Squares of differential operators for a quartic dispersion

(a) On the line, with p = −i d/dx, let H = p⁴ + 2px²p + 2p² + 6x⁴ − (1/2)x². Enclose E₀, the infimum of ⟨H⟩.
(b) As in (a), with H = p⁴ + 2px²p + 3p² + 6x⁴ − (1/2)x².
(c) As in (a), with H = p⁴ + 2px²p + 6p² + 6x⁴ − (1/2)x².

Bounds are rounded outwards (lower ones down, upper ones up). Gaps and percentages come from the rounded numbers as printed.

(a) H is real, so take ψ real. Products are reduced by parts: ∫fψψ′ = −½∫f′ψ², ∫fψ′ψ″ = −½∫f′ψ′² and ∫fψψ″ = ∫(½f″ψ² − fψ′²).

The squares
  ‖ψ″ − x²ψ + ψ‖² = ⟨p⁴ + 2px²p − 2p² + x⁴ − 2x² − 1⟩
  5‖x²ψ − (1/2)ψ‖² = ⟨5x⁴ − 5x² + 5/4⟩
  4‖ψ′ + (5/4)xψ‖² = ⟨4p² + (25/4)x² − 5⟩
  (1/4)‖xψ‖² = ⟨(1/4)x²⟩
add up to ⟨H − 19/4⟩, so E₀ ≥ 19/4 = 4.75.

Mixing xψ′ into the squares does better:
  ‖ψ″ + (61/25)x²ψ + (13/5)xψ′ + (28/25)ψ‖² = ⟨p⁴ + (47/25)px²p − (121/25)p² + (3721/625)x⁴ − (8479/625)x² + 2014/625⟩
  (29/625)‖x²ψ + (35/29)xψ′ − (8/29)ψ‖² = ⟨(49/725)px²p + (29/625)x⁴ − (121/625)x² + 344/18125⟩
  (38/725)‖xψ′ + (17/38)ψ‖² = ⟨(38/725)px²p − 357/27550⟩
  (171/25)‖ψ′ + (238/171)xψ‖² = ⟨(171/25)p² + (56644/4275)x² − 238/25⟩
  (17/1710)‖xψ‖² = ⟨(17/1710)x²⟩
These add up to ⟨H − 5977/950⟩, so E₀ ≥ 5977/950 > 6.291.

The state e^(−3x²/4) has ⟨p⁴⟩ = 27/16, ⟨px²p⟩ = 3/4, ⟨p²⟩ = 3/4, ⟨x⁴⟩ = 1/3 and ⟨x²⟩ = 1/3, so E₀ ≤ 27/16 + 3/2 + 3/2 + 2 − 1/6 = 313/48 < 6.521.

The state (1 + x²/3)e^(−x²) has ⟨p⁴⟩ = 91/57, ⟨px²p⟩ = 179/228, ⟨p²⟩ = 127/171, ⟨x⁴⟩ = 299/912 and ⟨x²⟩ = 77/228, so E₀ ≤ 91/57 + 179/114 + 254/171 + 299/152 − 77/456 = 1103/171 < 6.451.

So 6.291 ≤ E₀ ≤ 6.451, a gap of 3.0% of the height above the least value of H's Weyl symbol (5.42). Numerically (uncertified) E₀ ≈ 6.4102. On the same scale the lower bounds 4.750 and 6.291 miss it by 31% and 2.2%, and the upper bounds 6.521 and 6.451 by 2.0% and 0.75%.

(b) The squares
  ‖ψ″ − x²ψ + ψ‖² = ⟨p⁴ + 2px²p − 2p² + x⁴ − 2x² − 1⟩
  5‖x²ψ − (12/25)ψ‖² = ⟨5x⁴ − (24/5)x² + 144/125⟩
  5‖ψ′ + (28/25)xψ‖² = ⟨5p² + (784/125)x² − 28/5⟩
  (7/250)‖xψ‖² = ⟨(7/250)x²⟩
add up to ⟨H − 681/125⟩, so E₀ ≥ 681/125 > 5.44.

Mixing xψ′ into the squares does better:
  ‖ψ″ + (61/25)x²ψ + (13/5)xψ′ + (27/25)ψ‖² = ⟨p⁴ + (47/25)px²p − (119/25)p² + (3721/625)x⁴ − (8601/625)x² + 2024/625⟩
  (29/625)‖x²ψ + (35/29)xψ′ − (47/29)ψ‖² = ⟨(49/725)px²p + (29/625)x⁴ − (199/625)x² + 3854/18125⟩
  (38/725)‖xψ′ + (31/38)ψ‖² = ⟨(38/725)px²p − 217/27550⟩
  (194/25)‖ψ′ + (128/97)xψ‖² = ⟨(194/25)p² + (32768/2425)x² − 256/25⟩
  (327/4850)‖xψ‖² = ⟨(327/4850)x²⟩
These add up to ⟨H − 6457/950⟩, so E₀ ≥ 6457/950 > 6.79.

The state e^(−2x²/3) has ⟨p⁴⟩ = 4/3, ⟨px²p⟩ = 3/4, ⟨p²⟩ = 2/3, ⟨x⁴⟩ = 27/64 and ⟨x²⟩ = 3/8, so E₀ ≤ 4/3 + 3/2 + 2 + 81/32 − 3/16 = 689/96 < 7.18.

So 6.79 ≤ E₀ ≤ 7.18, a gap of 6.4% of the height above the least value of H's Weyl symbol (6.11). Numerically (uncertified) E₀ ≈ 7.096. On the same scale the lower bounds 5.44 and 6.79 miss it by 27% and 5.0%, and the upper by 1.4%.

(c) The squares
  ‖ψ″ − x²ψ + ψ‖² = ⟨p⁴ + 2px²p − 2p² + x⁴ − 2x² − 1⟩
  5‖x²ψ − (1/2)ψ‖² = ⟨5x⁴ − 5x² + 5/4⟩
  8‖ψ′ + (7/8)xψ‖² = ⟨8p² + (49/8)x² − 7⟩
  (3/8)‖xψ‖² = ⟨(3/8)x²⟩
add up to ⟨H − 27/4⟩, so E₀ ≥ 27/4 = 6.75.

The state e^(−2x²/3) has ⟨p⁴⟩ = 4/3, ⟨px²p⟩ = 3/4, ⟨p²⟩ = 2/3, ⟨x⁴⟩ = 27/64 and ⟨x²⟩ = 3/8, so E₀ ≤ 4/3 + 3/2 + 4 + 81/32 − 3/16 = 881/96 < 9.178.

The state (1 + x²/3)e^(−5x²/6) has ⟨p⁴⟩ = 1475/1476, ⟨px²p⟩ = 131/164, ⟨p²⟩ = 145/246, ⟨x⁴⟩ = 423/820 and ⟨x²⟩ = 35/82, so E₀ ≤ 1475/1476 + 131/82 + 145/41 + 1269/410 − 35/164 = 16633/1845 < 9.016.

So 6.750 ≤ E₀ ≤ 9.016, a gap of 28% of the height above the least value of H's Weyl symbol (8.01). Numerically (uncertified) E₀ ≈ 9.0020. On the same scale the lower bound misses it by 28%, and the upper bounds 9.178 and 9.016 by 2.2% and 0.17%.